The zero-point energy of springs on a graph of six sites and seven bonds

Each site has a position x and a momentum p = −i∂/∂x. Enclose the lowest eigenvalue E₀ of
  (a) 2H = Σ pᵢ² + 2x₁² + 3x₂² + 2x₃² + 2x₄² + 2x₅² + 3x₆² + 2(x₁ − x₂)² + 2(x₂ − x₃)² + 2(x₃ − x₄)² + 2(x₃ − x₅)² + 4(x₄ − x₅)² + 3(x₄ − x₆)² + 3(x₅ − x₆)²
  (b) 2H = Σ pᵢ² + x₁² + x₂² + x₃² + x₄² + x₅² + x₆² + (x₁ − x₂)² + (x₂ − x₃)² + (x₃ − x₄)² + (x₃ − x₅)² + (x₄ − x₅)² + (x₄ − x₆)² + (x₅ − x₆)²

Bounds are rounded outwards (lower ones down, upper ones up), and the rounded matrix W has its diagonal lowered where the proof needs it. Percentages come from the rounded numbers as printed.

(a) The potential is xᵀKx/2, with K = [[4, −2, 0, 0, 0, 0], [−2, 7, −2, 0, 0, 0], [0, −2, 8, −2, −2, 0], [0, 0, −2, 11, −4, −3], [0, 0, −2, −4, 11, −3], [0, 0, 0, −3, −3, 9]]. Dropping the springs gives E₀ ≥ 2√2 + √3 ≥ 4.5604, and a product of Gaussians gives E₀ ≤ ½Σ√Kᵢᵢ = 5/2 + √2 + √7/2 + √11 ≤ 8.5538. The exact answer is ½ tr √K, so let W be a rounded, symmetric √K. With A = ∇ + Wx and R = K − W², 2H = A†·A + ΣWᵢᵢ + xᵀRx. If R is diagonally dominant then R ⪰ 0, and ½ tr W is a lower bound. The energy of the state exp(−xᵀWx/2) exceeds that by ¼ tr(RW⁻¹), which is at most (tr R)/(4w) if W ⪰ w > 0.

Keeping only the diagonal and the bonds, take W = [[1.8, −0.4, 0, 0, 0, 0], [−0.4, 2.4, −0.4, 0, 0, 0], [0, −0.4, 2.6, −0.4, −0.4, 0], [0, 0, −0.4, 3, −0.7, −0.6], [0, 0, −0.4, −0.7, 3, −0.6], [0, 0, 0, −0.6, −0.6, 2.7]].
Then R = [[0.6, −0.32, −0.16, 0, 0, 0], [−0.32, 0.92, 0, −0.16, −0.16, 0], [−0.16, 0, 0.76, −0.04, −0.04, −0.48], [0, −0.16, −0.04, 0.99, −0.32, 0], [0, −0.16, −0.04, −0.32, 0.99, 0], [0, 0, −0.48, 0, 0, 0.99]], whose diagonal dominates by 0.12, 0.28, 0.04, 0.47, 0.47, 0.51. So E₀ ≥ 7.75. Gershgorin's discs give w = 1.3, and E₀ ≤ 7.75 + 5.25/(4·1.3) = 911/104 ≤ 8.7597, which does not improve on the earlier upper bound.

Take W = [[1.9, −0.45, −0.05, 0, 0, 0], [−0.45, 2.5, −0.4, −0.05, −0.05, 0], [−0.05, −0.4, 2.65, −0.4, −0.4, −0.1], [0, −0.05, −0.4, 3.05, −0.7, −0.55], [0, −0.05, −0.4, −0.7, 3.05, −0.55], [0, 0, −0.1, −0.55, −0.55, 2.75]].
Then R = [[0.185, −0.04, 0.0475, −0.0425, −0.0425, −0.005], [−0.04, 0.3825, −0.0025, 0.0825, 0.0825, −0.095], [0.0475, −0.0025, 0.485, −0.075, −0.075, 0.1], [−0.0425, 0.0825, −0.075, 0.7425, −0.195, −0.235], [−0.0425, 0.0825, −0.075, −0.195, 0.7425, −0.235], [−0.005, −0.095, 0.1, −0.235, −0.235, 0.8225]], whose diagonal dominates by 0.0075, 0.08, 0.185, 0.1125, 0.1125, 0.1525. So E₀ ≥ 7.95. Gershgorin's discs give w = 1.3, and E₀ ≤ 7.95 + 3.36/(4·1.3) = 447/52 ≤ 8.5962, which does not improve on the earlier upper bound.

Hence 7.95 ≤ E₀ ≤ 8.5538, a gap of 15% of the upper bound on what the springs add (8.5538 − 4.5604 = 3.9934). Numerically (uncertified) E₀ ≈ 8.2469, so the upper bound has 51% of the slack.

(b) Now K = [[2, −1, 0, 0, 0, 0], [−1, 3, −1, 0, 0, 0], [0, −1, 4, −1, −1, 0], [0, 0, −1, 4, −1, −1], [0, 0, −1, −1, 4, −1], [0, 0, 0, −1, −1, 3]]. Without springs, E₀ ≥ 3, and a product of Gaussians gives E₀ ≤ ½Σ√Kᵢᵢ = 3 + √2/2 + √3 ≤ 5.4392.

Take W = [[1.2, −0.3, 0, 0, 0, 0], [−0.3, 1.5, −0.3, 0, 0, 0], [0, −0.3, 1.8, −0.3, −0.3, 0], [0, 0, −0.3, 1.8, −0.3, −0.3], [0, 0, −0.3, −0.3, 1.8, −0.3], [0, 0, 0, −0.3, −0.3, 1.5]].
Then R = [[0.47, −0.19, −0.09, 0, 0, 0], [−0.19, 0.57, −0.01, −0.09, −0.09, 0], [−0.09, −0.01, 0.49, −0.01, −0.01, −0.18], [0, −0.09, −0.01, 0.49, −0.1, −0.1], [0, −0.09, −0.01, −0.1, 0.49, −0.1], [0, 0, −0.18, −0.1, −0.1, 0.57]], whose diagonal dominates by 0.19, 0.19, 0.19, 0.19, 0.19, 0.19. So E₀ ≥ 4.8. Gershgorin's discs give w = 0.9, and E₀ ≤ 4.8 + 3.08/(4·0.9) = 509/90 ≤ 5.6556, which does not improve on the earlier upper bound.

Take W = [[1.34, −0.34, −0.02, 0, 0, 0], [−0.34, 1.64, −0.28, −0.02, −0.02, 0], [−0.02, −0.28, 1.88, −0.28, −0.28, −0.04], [0, −0.02, −0.28, 1.88, −0.3, −0.3], [0, −0.02, −0.28, −0.3, 1.88, −0.3], [0, 0, −0.04, −0.3, −0.3, 1.62]].
Then R = [[0.0884, 0.0076, −0.0308, −0.0124, −0.0124, −0.0008], [0.0076, 0.1156, −0.0324, −0.014, −0.014, −0.0232], [−0.0308, −0.0324, 0.2284, −0.0488, −0.0488, −0.028], [−0.0124, −0.014, −0.0488, 0.2068, −0.0408, −0.0512], [−0.0124, −0.014, −0.0488, −0.0408, 0.2068, −0.0512], [−0.0008, −0.0232, −0.028, −0.0512, −0.0512, 0.194]], whose diagonal dominates by 0.0244, 0.0244, 0.0396, 0.0396, 0.0396, 0.0396. So E₀ ≥ 5.12. Gershgorin's discs give w = 0.98, and E₀ ≤ 5.12 + 1.04/(4·0.98) = 6597/1225 ≤ 5.3854.

Hence 5.12 ≤ E₀ ≤ 5.3854, a gap of 11% of the upper bound on what the springs add (5.3854 − 3 = 2.3854). Numerically E₀ ≈ 5.2629, so the lower bound has 54% of the slack.